A correlation in the repulsive lattice gas on the bilayer square lattice with two types of bond

The infinite bilayer square lattice has sites A and B in each cell (x,y). With a bare letter meaning cell 0, the bonds of type 1 are the translates of A–A(1,0), A–B and B–B(1,0); those of type 2 are the translates of A–A(0,1) and B–B(0,1). Each site holds n = 0 or 1 particles. The Boltzmann weight has a factor (1/8)^(nᵢnⱼ) for each bond of type 1 and (1/3)^(nᵢnⱼ) for each bond of type 2. Bound ⟨nᵢnⱼ⟩ on sites A and A(0,1), averaged over the lattice's symmetries, in any periodic Gibbs state.

Bounds are rounded outwards (lower ones down, upper ones up), and the gaps between them come from the printed numbers.

Averaging over lattice symmetries keeps a state Gibbs. In a Gibbs state any finite set of free sites has Boltzmann probabilities given its boundary (the Dobrushin–Lanford–Ruelle equations), but the boundary's distribution is unknown. So any quantity's average lies between its least and greatest conditional mean, and terms that average to zero by symmetry may be added to it first. The tables give these conditional means, with one boundary state for each distinct row of means, and in each ⟨X⟩ is the wanted average.

Let site 0 = A be free, with the boundary 1 = A(1,0), 2 = A(−1,0), 3 = B, 4 = A(0,1), 5 = A(0,−1). Take X = (n₀n₄ + n₀n₅)/2, Y = n₀, V = (n₄ + n₅)/2 and W = (n₁ + n₂ + n₃ + n₄ + n₅)/5. By symmetry ⟨Y⟩ = ⟨V⟩ and ⟨Y⟩ = ⟨W⟩.
boundary | odds 0:1 | X | Y | V | W | X + (8/35)(Y − V) − (3/29)(Y − W)
00000 | 1:1 | 0 | 1/2 | 0 | 0 | 0.0626
00001 | 3:1 | 1/8 | 1/4 | 1/2 | 1/5 | 509/8120
00011 | 9:1 | 1/10 | 1/10 | 1 | 2/5 | −0.075
00100 | 8:1 | 0 | 1/9 | 0 | 1/5 | 0.035
00101 | 24:1 | 1/50 | 1/25 | 1/2 | 2/5 | −0.048
00111 | 72:1 | 1/73 | 1/73 | 1 | 3/5 | −0.151
01100 | 64:1 | 0 | 1/65 | 0 | 2/5 | 0.043
01101 | 192:1 | 1/386 | 1/193 | 1/2 | 3/5 | −0.049
01111 | 576:1 | 1/577 | 1/577 | 1 | 4/5 | −0.144
11100 | 512:1 | 0 | 1/513 | 0 | 3/5 | 0.062
11101 | 1536:1 | 1/3074 | 1/1537 | 1/2 | 4/5 | −0.031
11111 | 4608:1 | 1/4609 | 1/4609 | 1 | 1 | −0.125
X is least at 00000, 00100 and two other rows, so ⟨X⟩ ≥ 0. X + (8/35)(Y − V) − (3/29)(Y − W) is greatest at 00001, so ⟨X⟩ ≤ 509/8120.

Using every such identity gives a linear program for the boundary states' probabilities. Each row below adds one set of free sites, which replaces any that it contains. Gaps are relative to |⟨nᵢnⱼ⟩|, which is 0.0210 at the last row's midpoint.
region added | unknowns | ⟨nᵢnⱼ⟩ ≥ | ⟨nᵢnⱼ⟩ ≤ | gap | time
each single site | 18 | 7×10⁻⁵ | 0.063 | 300% | 0.02 s
A, A(0,1) | 88 | 0.009 | 0.053 | 210% | 0.03 s
A, B | 146 | 0.010 | 0.043 | 157% | 0.06 s
A, A(1,0) | 234 | 0.010 | 0.039 | 138% | 0.1 s
A, B, A(0,1) | 664 | 0.012 | 0.035 | 110% | 1 s
A, A(1,0), A(0,1) | 1,600 | 0.013 | 0.029 | 76% | 10 s
A, B, A(0,1), B(0,1) | 1,616 | 0.013 | 0.029 | 76% | 11 s

In row 4, the range is [1×10⁻⁷, 0.101] from one region and its own symmetries alone, [0.004, 0.072] with identities between single sites and [0.008, 0.040] with those between pairs. The largest shifts, in total variation, that each neighbour alone can cause in a site's distribution sum to as much as 3×7/18 + 2×1/4 ≈ 1.67, so Dobrushin's criterion does not apply. With the weight (1/8)^(nᵢnⱼ) changed to w^(nᵢnⱼ), row 4 gives [0.008, 0.040] at w = 1/15, [0.013, 0.039] at w = 1/5 and [0.019, 0.041] at w = 1/3.